Thermal correlation of the spin-½ XYZ model on the kagome lattice with two types of bond at T = 20

The infinite kagome lattice has sites A, B and C in each cell (x,y). With a bare letter meaning cell 0, the bonds of type 1 are the translates of A–B, A–C and B–C; those of type 2 are the translates of A–B(−1,0), A–C(0,−1) and B–C(1,−1). Each site has Pauli matrices X, Y, Z, and H is the sum of XᵢXⱼ − 2 YᵢYⱼ + 4 ZᵢZⱼ over bonds of type 1 and (1/4) XᵢXⱼ − (1/2) YᵢYⱼ + ZᵢZⱼ over bonds of type 2. Bound ⟨Z₁Z₂⟩, where spin 1 is on A and spin 2 is on B, in any equilibrium state at temperature T = 20 that has all of H's symmetries.

Bounds are rounded outwards (lower ones down, upper ones up), unless marked "about". Gaps come from the printed numbers.

In equilibrium no local operator a can lower the free energy, which gives the energy–entropy balance ⟨a†[H,a]⟩/T ≥ ⟨a†a⟩ ln(⟨a†a⟩/⟨aa†⟩). The right side is convex, and so at least its tangent (1 + t)⟨a†a⟩ − c⟨aa†⟩ whenever c ≥ eᵗ.

Number the nearby sites 3 = C, 4 = B(−1,0), 5 = C(0,−1), 6 = A(1,0), 7 = C(1,−1). Then [H, X₁] = 4iZ₁Y₂ + 8iY₁Z₂ + 4iZ₁Y₃ + 8iY₁Z₃ + iZ₁Y₄ + 2iY₁Z₄ + iZ₁Y₅ + 2iY₁Z₅ and [H, Z₁] = −2iY₁X₂ − 4iX₁Y₂ − 2iY₁X₃ − 4iX₁Y₃ − (1/2)iY₁X₄ − iX₁Y₄ − (1/2)iY₁X₅ − iX₁Y₅, and so on. Symmetry, with complex conjugation, reduces the averages needed below to m₁ = ⟨Z₁Z₂⟩, m₂ = ⟨X₁X₂⟩, m₃ = ⟨Y₁Y₂⟩, m₄ = ⟨Y₁Y₄⟩, m₅ = ⟨Z₁Z₄⟩, m₆ = ⟨Y₂Y₄⟩, m₇ = ⟨Y₂Y₅⟩, m₈ = ⟨Z₂Z₄⟩, m₉ = ⟨Z₂Z₅⟩, m₁₀ = ⟨X₁X₄⟩, m₁₁ = ⟨X₂X₄⟩ and m₁₂ = ⟨X₂X₅⟩. Each inequality is scaled to whole numbers.

For a lower bound:
The positive operator (1 + Z₂Z₃)(1 + Z₁Z₃) gives 1 + 3m₁ ≥ 0.
So m₁ ≥ −1/3.

For an upper bound:
a = X₂ − X₁ + iY₁Z₂ − iZ₁Y₂ has ⟨a†a⟩ = 4 + 4m₁ − 4m₂ + 4m₃, ⟨aa†⟩ = 4 − 4m₁ − 4m₂ − 4m₃ and ⟨a†[H,a]⟩ = −16 − 80m₁ + 16m₂ + 16m₃ + 8m₄ − 16m₅ + 4m₆ + 4m₇ − 8m₈ − 8m₉ − 4m₁₀ + 2m₁₁ + 2m₁₂, and with t = 1/8, c = 17/15 gives −23 − 391m₁ + 23m₂ − 247m₃ + 12m₄ − 24m₅ + 6m₆ + 6m₇ − 12m₈ − 12m₉ − 6m₁₀ + 3m₁₁ + 3m₁₂ ≥ 0.
a = −iY₂ + X₁Z₂ − iY₁ + Z₁X₂ has ⟨a†a⟩ = 4 + 4m₁ − 4m₂ + 4m₃, ⟨aa†⟩ = 4 − 4m₁ + 4m₂ + 4m₃ and ⟨a†[H,a]⟩ = −24 − 88m₁ + 24m₂ + 8m₃ + 8m₄ − 16m₅ + 4m₆ + 4m₇ − 8m₈ − 8m₉ − 4m₁₀ + 2m₁₁ + 2m₁₂, and with t = 1/8, c = 17/15 gives −35 − 403m₁ + 307m₂ + 13m₃ + 12m₄ − 24m₅ + 6m₆ + 6m₇ − 12m₈ − 12m₉ − 6m₁₀ + 3m₁₁ + 3m₁₂ ≥ 0.
a = −iY₂ − X₁Z₂ + iY₁ + Z₁X₂ has ⟨a†a⟩ = 4 + 4m₁ + 4m₂ − 4m₃, ⟨aa†⟩ = 4 − 4m₁ − 4m₂ − 4m₃ and ⟨a†[H,a]⟩ = −40 − 104m₁ − 56m₂ + 40m₃ + 8m₄ − 16m₅ − 4m₆ − 4m₇ − 8m₈ − 8m₉ − 4m₁₀ − 2m₁₁ − 2m₁₂, and with t = −1/8, c = 23/26 gives −255 − 1591m₁ − 1279m₂ + 255m₃ + 52m₄ − 104m₅ − 26m₆ − 26m₇ − 52m₈ − 52m₉ − 26m₁₀ − 13m₁₁ − 13m₁₂ ≥ 0.
The positive operator (1 + Z₂Z₅)(1 + Z₁Z₅) gives 1 + m₁ + m₅ + m₉ ≥ 0.
The positive operator (1 + Z₂Z₄)(1 + Z₁Z₄) gives 1 + m₁ + m₅ + m₈ ≥ 0.
Added with weights 5, 16, 4, 441, 441, these make −813 − 13885m₁ − 89m₂ − 7m₃ + 460m₄ − 38m₅ + 22m₆ + 22m₇ − 19m₈ − 19m₉ − 230m₁₀ + 11m₁₁ + 11m₁₂ ≥ 0. As no m exceeds 1 in size, m₁ ≤ 23/2777, about 0.008.

Imposing this for every a on k connected sites, at 12 equally spaced t up to ±0.6875, with stationarity and positive density matrices on k + 1 sites, is a semidefinite program. Gaps are relative to the size of a 14-site cluster's uncertified −0.15.
k | shapes of k sites | unknown averages | m₁ ≥ | m₁ ≤ | gap | time
1 | 1 | 6 | −1.000 | 0.503 | 1002% | 0.07 s
2 | 2 | 12 | −0.247 | −0.110 | 91% | 0.2 s
3 | 4 | 171 | −0.171 | −0.129 | 28% | 6 s

At k = 3, the range is [−0.334, 0.974] without the balance inequalities, [−0.298, −0.128] with only the negative t, [−0.171, −0.109] with only the positive t, and [−0.177, −0.126] with four t up to ±0.5625. Leaving out stationarity changes neither end by as much as 0.001. At other temperatures, with the t spaced to suit, it is [−0.049, −0.045] at T = 80, [−0.093, −0.081] at T = 40, [−0.272, −0.165] at T = 10 and [−0.323, −0.181] at T = 5.